The Neumann gap of an undecomino

· · · · A ·
· B C D E F
G H I · J ·
· K · · · ·

With ∂ψ/∂n = 0 on the boundary of these 11 unit squares, the continuum −∇² has λ₁ = 0. Bound λ₂. How good are the upper bounds from its area and moments?

Bounds are rounded outwards (lower ones down, upper ones up). Widths and ratios come from the printed bounds.

Let m be the mean of ψ on a square. Over adjacent pairs, Σ(m − m′)² ≤ ∫|∇ψ|², and the variance within the squares is at most ∫|∇ψ|²/π². Adding the variances between and within them gives 1/λ₂ ≤ 1/a + 1/π², where a is the gap of the squares' graph Laplacian.

Dropping HI leaves a tree. Join every pair of squares by its path. By Cauchy–Schwarz, 11/a is at most the largest total length of the paths through one link.

link | smaller side | sizes | each side's summed distances to it | total length
CD | ADEFJ | 5, 6 | 7, 10 | 5×6 + 6×7 + 5×10 = 122
BC | BGHK | 4, 7 | 5, 13 | 4×7 + 7×5 + 4×13 = 115
DE | AEFJ | 4, 7 | 3, 16 | 4×7 + 7×3 + 4×16 = 113
BH | GHK | 3, 8 | 2, 20 | 3×8 + 8×2 + 3×20 = 100
GH | G | 1, 10 | 0, 29 | 10 + 29 = 39
HK | K | 1, 10 | 0, 29 | 10 + 29 = 39
AE | A | 1, 10 | 0, 25 | 10 + 25 = 35
EF | F | 1, 10 | 0, 25 | 10 + 25 = 35
EJ | J | 1, 10 | 0, 25 | 10 + 25 = 35
CI | I | 1, 10 | 0, 21 | 10 + 21 = 31

So a ≥ 11/122 and λ₂ ≥ 0.0893. The full Laplacian has the diagonal (1, 2, 3, 2, 4, 1, 1, 4, 2, 1, 1). With 0.146 taken off it, the pivots are 0.854, 1.85, 2.31, 1.42, 1.98, 0.349, 0.854, 1.95, 0.219, −1.63, 0.0021. Only J's is negative, so a > 0.146 and λ₂ ≥ 0.143. From above, try a bilinear ψ with these corner values:

  ·   ·   ·   ·  20  19   ·
  · −14 −11   0  15  21  23
−20 −17 −12  −4  15  21  23
−20 −19 −16 −12  20  19   ·
  · −19 −19   ·   ·   ·   ·

Summed from A to K, ∫|∇ψ|² = (100 + 124 + 588 + 1774 + 216 + 24 + 34 + 154 + 448 + 100 + 36)/6 = 1799/3, ∫ψ² = (12694 + 6622 + 1932 + 2404 + 11772 + 17436 + 13012 + 9292 + 4576 + 12694 + 12006)/36 = 26110/9 and ∫ψ = −1/2. Without its mean, ψ gives λ₂ ≤ 0.207. On triangles of diameter h, Crouzeix–Raviart elements with Liu's correction, and conforming linear ones, give these lower and upper bounds:

h | edges | lower | upper | width/upper | time
1 | 77 | 0.159 | 0.209 | 24% | 8 ms
1/2 | 286 | 0.172 | 0.192 | 10% | 10 ms
1/4 | 1100 | 0.1772 | 0.1848 | 4.1% | 30 ms
1/8 | 4312 | 0.1794 | 0.1824 | 1.6% | 0.2 s (also bounding λ₃ to λ₆)

From the picture's lower left corner, the centroid is (65/22, 45/22), the variances of x and y are 3649/1452 and 1009/1452, and their covariance is 80/121. So 3x + y, less its mean, gives λ₂ ≤ 0.367, which is 2.0 times the table's 0.1824. The disc of equal area (Szegő–Weinberger) gives 1.8412²π/11 ≤ 0.969, or 5.3 times.